Free energy of a four-colour plaquette model on the square lattice

Each site of the infinite square lattice has one of the colours a, b, c, d. Counting the distinct colours in it, each 2×2 block has Boltzmann weight 2 with one colour, two colours or four colours; 1 with three colours. Bound κ = lim Z^(1/N), where Z sums these weights on a rectangle of N sites with free boundaries. The free energy per site is −kT ln κ.

Bounds are rounded outwards (lower ones down, upper ones up). Gaps and percentages come from the printed numbers.

Let λₙ and μₙ be the growth factors of Z per row on an open strip and on a cylinder, with rows of n sites. Building Z column by column instead uses a matrix S that is symmetric, because the weights are mirror symmetric. Rayleigh's principle for S, with half of a strip as trial vector, gives κ^(n−m) ≥ λₙ/λₘ for odd m < n, and tr Sⁿ gives κⁿ ≤ μₙ for even n (Calkin–Wilf).

Each growth factor is the top eigenvalue of a transfer matrix T. Rows equivalent under spatial symmetry or any permutation of the states form one class. Entry (i, j) sums the weights of all rows of class j that can follow one of class i.

Strip of 1, on a alone: λ₁ = 4.
Strip of 2, on aa, ab: T = [8 18; 6 16], so λ₂ = 12 + 2√31 ≈ 23.136.
Cylinder of 2, joined both ways round, on aa, ab: T = [16 30; 10 24], so μ₂ = 20 + 2√79 ≈ 37.776.
Strip of 3, on aaa, aab, aba, abc: T = [16 72 30 54; 12 60 24 48; 10 48 24 40; 9 48 20 44] maps (7, 6, 5, 5) to (964, 804, 678, 671), so 804/6 ≤ λ₃ ≤ 964/7. Numerically, λ₃ ≈ 134.69.
Cylinder of 3, on aaa, aab, abc: T = [32 180 78; 20 124 60; 13 90 64] has the characteristic factor x³ − 220x² + 3938x − 5816, so μ₃ ≈ 200.50.
Strip of 4, on aaaa, aaab, aaba, aabb, aabc, abab, abac, abba, abbc, abca, abcd: T = [32 144 120 72 216 54 180 60 108 78 72; 24 120 96 56 176 40 152 48 96 72 72; 20 96 86 48 150 36 132 38 74 60 60; 24 112 96 64 192 36 144 42 86 72 76; 18 88 75 48 163 30 126 37 75 66 66; 18 80 72 36 120 40 112 36 60 48 56; 15 76 66 36 126 28 120 30 66 56 52; 20 96 76 42 148 36 120 48 80 60 72; 18 96 74 43 150 30 132 40 88 66 60; 13 72 60 36 132 24 112 30 66 64 56; 12 72 60 38 132 28 104 36 60 56 68] maps (7, 6, 5, 6, 5, 4, 4, 5, 5, 4, 4) to (5576, 4648, 3896, 4616, 3844, 3286, 3241, 3880, 3872, 3203, 3208), so 3844/5 ≤ λ₄ ≤ 3286/4. Numerically, λ₄ ≈ 784.26.
Cylinder of 4, on aaaa, aaab, aabb, aabc, abab, abac, abcd: T = [64 480 240 624 102 300 96; 40 332 152 452 60 210 90; 40 304 162 464 56 180 116; 26 226 116 440 36 168 84; 34 240 112 288 72 144 72; 25 210 90 336 36 172 64; 16 180 116 336 36 128 108] maps (32, 22, 22, 18, 16, 15, 15) to (36692, 25524, 25220, 20632, 18408, 17564, 17188), so 17188/15 ≤ μ₄ ≤ 17564/15. Numerically, μ₄ ≈ 1153.1.

Each eigenvalue lies between a Rayleigh quotient and the largest ratio (Tv)ᵢ/vᵢ of a positive vector (Collatz–Wielandt), and what follows uses those enclosures unrounded, or the exact values. The table takes the best m, and gives the least gap so far in ln κ over the estimated entropy, Δ ≈ 1.31 per site. The time at n = 5 includes finding μ₅.
n | m | κ ≥ | κ ≤ | gap/Δ | time
2 | 1 | 5.7838 | 6.1463 | 4.6% | <0.01 s
3 | 1 | 5.8027 | – | 4.4% | <0.01 s
4 | 3 | 5.8228 | 5.8273 | 0.059% | <0.01 s
5 | 3 | 5.8228 | – | 0.059% | 0.02 s
6 | 5 | 5.822888 | 5.822976 | 0.0012% | 0.08 s
7 | 5 | 5.822888 | – | 0.0012% | 0.1 s
8 | 7 | 5.8228883 | 5.8228905 | 2.9×10⁻⁵% | 2 s
9 | 7 | 5.8228883 | – | 2.9×10⁻⁵% | 2 s

Altogether 5.8228883 ≤ κ ≤ 5.8228905, so 1.76179641 ≤ ln κ ≤ 1.76179679. Averaging each interaction independently, like Pauling, gives κ ≈ 4 × 23/16 = 5.7500, whose logarithm lies 0.96% of Δ below the lower bound.